CH₃ torsion in 1-methylpyrrole: the A–E splitting

The CH₃ group of 1-methylpyrrole (SMILES Cn1cccc1) turns about its C–N bond. In cm⁻¹, on 2π-periodic functions,

H = −5.56 d²/dφ² + V, V = 40(1 − cos 6φ)/2.

V was fitted to MP2/def2-TZVP energies along a relaxed scan, and F = 5.56 comes from the reduced moment of inertia; the rounded numbers define H.

H mixes the waves exp(imφ) only within a class of m modulo 6. Let E_A and E_E be the lowest levels for m ≡ 0 and m ≡ 1, and bound δ = E_E − E_A. All claims are about this model, not about experiment.

Bounds, including derived ones and any figure marked "at least", are rounded outwards (lower ones down, upper ones up). Widths and ratios come from the printed numbers.

With c = cos 6φ, V = 20 − 20c ≥ 0. The positive function exp(bc) has local energy Hψ/ψ = V + 200.16(bc − b²(1 − c²)). At b = 0.096 that is 18.15533 − 0.78464c + 1.844675c², least at c = 0.213, so by Barta's inequality both levels are at least 18.071.

In plane waves the diagonal is 5.56m² + 20, and m is coupled to m ± 6 by −10. For E_E keep the 3 waves m = −5, 1, 7, whose diagonal entries are 159, 25.56, 292.44. The lowest eigenvector of this block is about (0.074, 0.997, 0.037), and gives E_E ≤ 24.443678.

Since V ≥ 0 and E_E ≤ 24.5, on the omitted waves H − E_E is at least the diagonal matrix 5.56m² − 24.5, which is 648.26 at m = −11 and 915.14 at m = 13, and larger beyond. Eliminating them (a Schur complement) therefore takes at most Σₘ H_am H_mb/(5.56m² − 24.5) from the block, as a matrix in a and b. The corners lose 10²/648.26 = 0.15426 at m = −5 and 10²/915.14 = 0.10927 at m = 7. With 24.442679 subtracted from its diagonal, the lowered block has the positive pivots 134.4, 0.3733, 4.9×10⁻⁵. So E_E ≥ 24.442679.

Keeping more waves of least |m| in each class gives:

waves | E_A | E_E | δ | width/final δ | time
1 | [18.8, 20.0] | [24.2, 25.6] | [4.2, 6.8] | 0.48 | 2 ms
3 | [19.005108, 19.005739] | [24.442679, 24.443678] | [5.4369, 5.4386] | 0.00031 | 8 ms
5 | [19.005124, 19.005125] | [24.442707, 24.442708] | [5.437582, 5.437584] | 3.7×10⁻⁷ | 10 ms

Barta's bound misses E_A by 0.93, or 0.17 times δ, and the Schur bound overtakes it with 1 wave. The two levels' brackets separate with 1 wave. For 1-methylpyrrole the splitting is 163.01 to 163.02 GHz, 0.978 of the free rotor's value 5.56 cm⁻¹.

Changing one thing at a time:

change | waves | E_A | δ | lower end/5.437582
CD₃ (F = 2.93) | 5 | [18.132, 18.133] | [2.709, 2.710] | 0.498
CT₃ (F = 2.06) | 5 | [17.383, 17.384] | [1.766, 1.767] | 0.325
coefficient 40 lowered to 34 | 5 | [16.280, 16.281] | [5.471, 5.472] | 1.01
coefficient 40 raised to 46 | 5 | [21.686, 21.687] | [5.399, 5.400] | 0.993

Second-order perturbation theory in the coupling 10 gives 5.56 − (10²/5.56)(1/24 + 1/48 − 2/36) = 5.43510, which is too low by at least 0.0024.

Gaps and ratios use the printed bounds unless stated. Intermediate decimals and uncertified values are each rounded from full precision. The final splitting is the row with 5 waves.